A Delsarte–Yudin test of the axes through the vectors with 3 nonzero entries ±1 in 6 dimensions as a ground state of 1/(r² + 1)² on ℝP⁵

N = 80 undirected axes in ℝ⁶ act as classical particles. Two at an angle θ have the distance r = sin θ. The energy E sums 1/(r² + 1)² over all 3160 pairs, and E₀ is its minimum. The candidate is the axes through the vectors in ℝ⁶ with 3 entries ±1 and any others 0, normalized.

Bounds are rounded outwards (lower ones down, upper ones up). Unlike other decimals, differences from a bound (also as percentages) use its printed value.

A vector that shares j nonzero positions with a given one, i of them with the opposite sign, can be chosen in C(3, j) C(j, i) C(3, 3 − j) 2^(3 − j) ways, and the inner product is (j − 2i)/3. Opposite points share an axis, so the counts at ± each inner product are added and halved.

With t = cos²θ, a pair has f(t) = 1/(2 − t)². The zonal polynomials of ℝP⁵ are P₁ = (6t − 1)/5, P₂ = (80t² − 48t + 3)/35, P₃ = (112t³ − 120t² + 30t − 1)/21, P₄ = (2304t⁴ − 3584t³ + 1680t² − 240t + 5)/165, … Decimals are calculated from unrounded values, and then rounded.
t | partners n | f | P₁ | P₂ | P₃ | P₄
0 | 22 | 1/4 | −1/5 | 3/35 | −1/21 | 1/33
1/9 | 39 | 81/289 | −1/15 | −109/2835 | 733/15309 | −4003/120285
4/9 | 18 | 81/196 | 1/3 | −41/567 | −1121/15309 | 793/24057
So E/N = ½ Σ n f = 338017/28322. The candidate's structure factors S_k = 1 + Σ n P_k are S₁ = 0, S₂ = 16/189, S₃ = 2560/5103, S₄ = 38576/40095, so it's a 1-design. Any configuration's S_k are sums of squares, and for h = Σ c_k P_k,
2E/N = 80c₀ − h(1) + Σ n (f − h) + Σ_(k≥1) c_k S_k.
A bound needs h ≤ f and c₁, c₂, … ≥ 0.

Interpolating f at its own 0, 1/9, 1/9, 4/9, 4/9 gives Newton coefficients 1/4, 315/1156, 4293/19652, 95499/481474, 0.1647395, and h = 0.309439 + 0.3664592 P₁ + 0.1933598 P₂ + 0.06464668 P₃ + 0.01179775 P₄. It proves E₀/N ≥ 11.9047, and misses the candidate by (c₂S₂ + c₃S₃ + c₄S₄)/2 ≈ 0.0301.

In an ideal 3-design, the 79 partners would have Σt = 37/3, Σt² = 4, Σt³ = 3/2. Gauss quadrature puts them at the roots of 590t² − 249t + 9, that is at 0.0399, 0.3821, with weights 52.17, 26.83. Let h touch f nearby. The divided differences of f at 1/15, 1/15, 5/13, 5/13 are
order 0: 225/841, 225/841, 169/441, 169/441
order 1: 6750/24389, 44980/123627, 4394/9261
order 2: 0.2738563, 0.3479379
order 3: 0.2329987
Newton's products expand as
t − 1/15 = 1/10 + (5/6) P₁
(t − 1/15)² = 161/3600 + (7/18) P₁ + (7/16) P₂
(t − 1/15)²(t − 5/13) = 1813/280800 + (2807/28080) P₁ + (1511/6240) P₂ + (3/16) P₃
So h = 0.3089669 + 0.360428 P₁ + 0.1762322 P₂ + 0.04368725 P₃. The slack f − h = (4225/25096281)(t − 1/15)²(t − 5/13)²(3377 − 1384t)/(2 − t)² is nonnegative on [0, 1). Hence E₀/N ≥ (80c₀ − h(1))/2 ≈ (80 × 0.3089669 − 0.889314)/2, and
11.9140 ≤ E₀/N ≤ 11.9348.

These bounds differ by 0.0208, which is 7.0% of the 0.296 saved over random positions. Of the slack, 4.9% comes from t = 0, 2.1% from t = 1/9, 4.3% from t = 4/9, 35.9% from S₂ and 52.8% from S₃. The candidate is not a ground state: numerical descent reaches a verified E/N ≤ 11.9165, which is below the candidate's E/N by 0.0183, or 88% of the gap. So 11.9140 ≤ E₀/N ≤ 11.9165.

Lower degrees give 11.61 (degree 1, contacts at 0.156) and 11.893 (degree 2, contacts at 0, 0.324).